9 repelling beads joined by 12 springs into two beads bridged by strands of 2, 2, 2, 2 and 4 springs

Classical beads a to i move in three dimensions. Each of the springs ab, ad, ae, af, ai, bc, cd, ce, cf, cg, gh, hi has the energy r²/2, and each of the 36 pairs of beads adds 1/r², r being their distance. Springs can cross. Enclose the lowest energy E₀.

Bounds are rounded outwards (lower ones down, upper ones up), the best c down, and energies in other dimensions up. Unless stated otherwise, gaps come from the printed bounds.

For any w > 0, 1/r² ≥ m(w) − wr²/2 with m = √(2w), and equality at w = 2/r⁴. Giving each pair a weight w leaves Σ m(w) plus a quadratic form in the positions, with the matrix Ω = L − L(w), where L is the springs' graph Laplacian and L(w) that of the weights. So Ω ⪰ 0 proves E₀ ≥ Σ m(w).

Equal weights. The degrees are 5, 2, 5, 2, 2, 2, 2, 2, 2, and det(λ − L) = λ(λ − 2)³(λ² − 7λ + 9)(λ³ − 11λ² + 31λ − 18). Its lowest nonzero root, 0.7824, must cover the eigenvalue 9w of L(w), so w = 0.08693 (rounded down) and E₀ ≥ 15.01.

Paths. There are 12, 18, 6 pairs at graph distances D = 1, 2, 3. Try w = c/D⁴. By Cauchy–Schwarz a pair's r² is at most D times the sum of r² along a shortest path, so it loads each spring there by c/D³, shared equally among such paths. The loads, divided by c, are
ai cg: 1 + 5/8 + 3/27 = 1.7361
ab ad ae af bc cd ce cf: 1 + (11/4)/8 + (9/10)/27 = 1.3771
gh hi: 1 + 2/8 + (12/5)/27 = 1.3389
Loads up to 1 keep Ω ⪰ 0, so c ≈ 0.5760. The unrounded c gives m ≈ 1.0733, 0.2683, 0.1193 and E₀ ≥ 18.42. Testing Ω directly allows c = 0.7007, for 20.32.

Free weights. E is convex in the Gram matrix of the beads, so its minimum in 8 dimensions is easy to find, and its unrounded distances give the best w, here rounded down.
pairs | D | r | w | m | r in 3D
ab ad ae af bc cd ce cf | 1 | 1.367 | 0.573 | 1.0705 | 1.36–1.41
ai cg | 1 | 1.494 | 0.401 | 0.8955 | 1.53
gh hi | 1 | 1.335 | 0.63 | 1.1225 | 1.36
ac | 2 | 1.372 | 0.564 | 1.0621 | 1.36
ah ch | 2 | 2.367 | 0.0637 | 0.3569 | 2.40
bd be bf de df ef | 2 | 1.840 | 0.174 | 0.5899 | 1.42–2.28
bg bi dg di eg ei fg fi | 2 | 2.375 | 0.0628 | 0.3544 | 1.93–2.80
gi | 2 | 2.110 | 0.1 | 0.4472 | 2.17
ag ci | 3 | 2.264 | 0.0761 | 0.3901 | 2.30
bh dh eh fh | 3 | 2.855 | 0.03 | 0.2449 | 2.25–3.38
Ω has the diagonal 1.603, 0.176, 1.603, 0.176, 0.176, 0.176, 0.542, 0.493, 0.542, and exact elimination finds only the positive pivots 1.60, 0.06, 0.182, 0.004, 0.003, 0.003, 0.004, 0.004. So E₀ ≥ 22.95. Weights of 14 digits (<0.01 s) give 22.97, and with the best of 150 descents in 3D,
22.97 ≤ E₀ ≤ 23.68.

Relative to the upper bound, the gap is 37% with equal weights, 22% with paths, 14% with the best c and 3.0% with free weights. The relaxed optimum spans 5 dimensions (numerically), with Σx² = 8.29, 3.17, 1.69, 1.69, 1.69 along its principal axes. The trial has Σx² = 10.2, 3.53, 3.27. Of the gap, from unrounded values, 0.4% is the quadratic form Ω, and the tangents lose 99.6%, led by the rows of bd (57.1%), bg (28.8%) and bh (12.0%). The best energies found in 1D (38.50) and in 2D (25.75) obey the same bound.